Magnetization steps of spins 1/2 on a 16-site fragment of the simple cubic lattice

All 16 sites have spin s = 1/2. H = Σ J Sᵢ·Sⱼ over 26 bonds:
J = 1 on 1–2, 1–5, 2–6, 3–4, 3–5, 3–9, 4–6, 4–10, 5–6, 5–7, 5–11, 6–8, 6–12, 7–8, 7–13, 8–14, 9–10, 9–11, 10–12, 11–12, 11–13, 11–15, 12–14, 12–16, 13–14, 15–16
Bound the lowest energy E(S) of each total spin. With M the total Sᶻ, which M are provably the ground state's in H − hM?

Bounds on E(S) are rounded outwards (lower ones down, upper ones up), and the largest ε is rounded up. Gaps, steps and percentages come from the printed numbers.

The polarized state has E(8) = 26×0.25 = 6.5. A magnon Σ uᵢS⁻ᵢ lowers this by ε if εuᵢ = Σⱼ J sⱼ(uᵢ − uⱼ). Here Σⱼ J sⱼ is 1 on {1,2,15,16}, 1.5 on {3,4,7,8,9,10,13,14} and 2.5 on {5,6,11,12}, which leads to ε(ε − 1/2)²(ε − 1)(ε − 3/2)³(ε − 2)(ε − 5/2)(ε − 3)(ε³ − (9/2)ε² + 5ε − 5/4)(ε³ − (15/2)ε² + 17ε − 47/4) = 0. The largest ε is the top root of ε³ − (15/2)ε² + 17ε − 47/4, just under 3.9476. Magnons are bosons whose hard cores and SᶻSᶻ repulsion (J > 0) only raise the energy, so E(8 − k) ≥ 6.5 − 3.9476k, and ε is the saturation field.

For S = 6, split H − 3.5M into solvable pieces and their symmetry images, whose minima add up to a lower bound. S(A) sums the spins on the sites A, and a ⊗ b → c gives the sizes of two spins and of their sum. M′ is a piece's own M:
  S₁·S₂ − M′ is least at 1/2 ⊗ 1/2 → 0: −0.75 − 1×0 = −0.75; likewise S₁₅·S₁₆
  0.5 S₅·S(1,3) − 0.75M′ is least at 1/2 ⊗ 1 → 1/2: 0.5×(−1) − 0.75×(1/2) = −0.875 [8 images]
  0.5 S₅·S(3,7) − 0.75M′ is least at 1/2 ⊗ 1 → 1/2: 0.5×(−1) − 0.75×(1/2) = −0.875; likewise S₆·S(4,8), S₁₁·S(9,13) and S₁₂·S(10,14)
  S(3,10)·S(4,9) − 2M′ is least at 1 ⊗ 1 → 1: −1 − 2×1 = −3; likewise S(7,14)·S(8,13)
  S(5,12)·S(6,11) − 1.25M′ is least at 1 ⊗ 1 → 1: −1 − 1.25×1 = −2.25
Bonds in several pieces get their full J: 2×0.5 = 1 on 1–5, 3–5 (and bonds equivalent by symmetry). The pieces' fields total 1 + 2×0.75 = 2.5 on 1, 2, 15, 16; 2 + 2×0.75 = 3.5 on 3, 4, 7, 8, 9, 10, 13, 14; 1.25 + 3×0.75 = 3.5 on 5, 6, 11, 12. The field missing on single spins costs at most 4×1×(1/2) = 2. The sum is −2×0.75 − 8×0.875 − 4×0.875 − 2×3 − 2.25 − 2 = −22.25, so at M = S, E(S) ≥ −22.25 + 3.5S.

A moment bound minimizes ⟨H⟩ requiring only ⟨O†O⟩ ≥ 0 for spin polynomials O of a given degree, and that S² acts as S(S+1) in the moments used. From degree 2 it also uses two facts about a sector's lowest state: ⟨[H, Sᵢ·Sⱼ×Sₖ]⟩ = 0, and ⟨[O, [H, O]]⟩ ≥ 0 for O = Σ c Sᵢ·Sⱼ. At S = 6 the sizes are 25 (<0.1 s) and 813 (2 s) moments. Certified bounds on E(S), with the pieces retuned for each S:
S | multiplets | magnons ≥ | pieces ≥ | degree 1 ≥ | degree 2 ≥ | trial ≤
7 | 15 | 2.552 | 2.500 | −9.680 | 2.552 | 2.553
6 | 104 | −1.396 | −1.250 | −12.227 | −0.755 | −0.699
5 | 440 | −5.343 | −4.625 | −14.357 | −3.404 | −3.257
4 | 1260 | −9.291 | −7.250 | −16.097 | −5.524 | −5.338
3 | 2548 | −13.238 | −8.900 | −17.470 | −7.151 | −6.946
2 | 3640 | −17.186 | −10.039 | −18.489 | −8.382 | −8.186
1 | 3432 | −21.134 | −10.500 | −19.164 | −9.247 | −9.106
0 | 1430 | −25.081 | −10.500 | −19.501 | −9.688 | −9.634

Relative to the spectrum's width, about 6.5 + 9.634 = 16.134, the worst gaps to the trial energies are 95.7% for magnons (at S = 0), 12% for pieces (at S = 3), 76% for degree 1 (at S = 7) and 1.3% for degree 2 (at S = 3).

M = S is lowest wherever its trial energy − hS is below the lower bound − hS′ of every other spin S′. That proves these steps below saturation:
  M = 0 between h = 0 and −9.247 + 9.634 = 0.387
  M = 1 between h = −9.106 + 9.688 = 0.582 and −8.382 + 9.106 = 0.724
  M = 4 between h = −5.338 + 7.151 = 1.813 and −3.404 + 5.338 = 1.934
  M = 5 between h = −3.257 + 5.524 = 2.267 and −0.755 + 3.257 = 2.502
  M = 6 between h = −0.699 + 3.404 = 2.705 and 2.552 + 0.699 = 3.251
  M = 7 between h = 2.553 + 0.755 = 3.308 and 6.5 − 2.553 = 3.947
The widest of these, at 7/8 of the full M, spans 16% of the saturation field. The table leaves M = 2 and 3 undecided. The graph is bipartite, so Lieb–Mattis gives S = 0 at h = 0 without any numerics.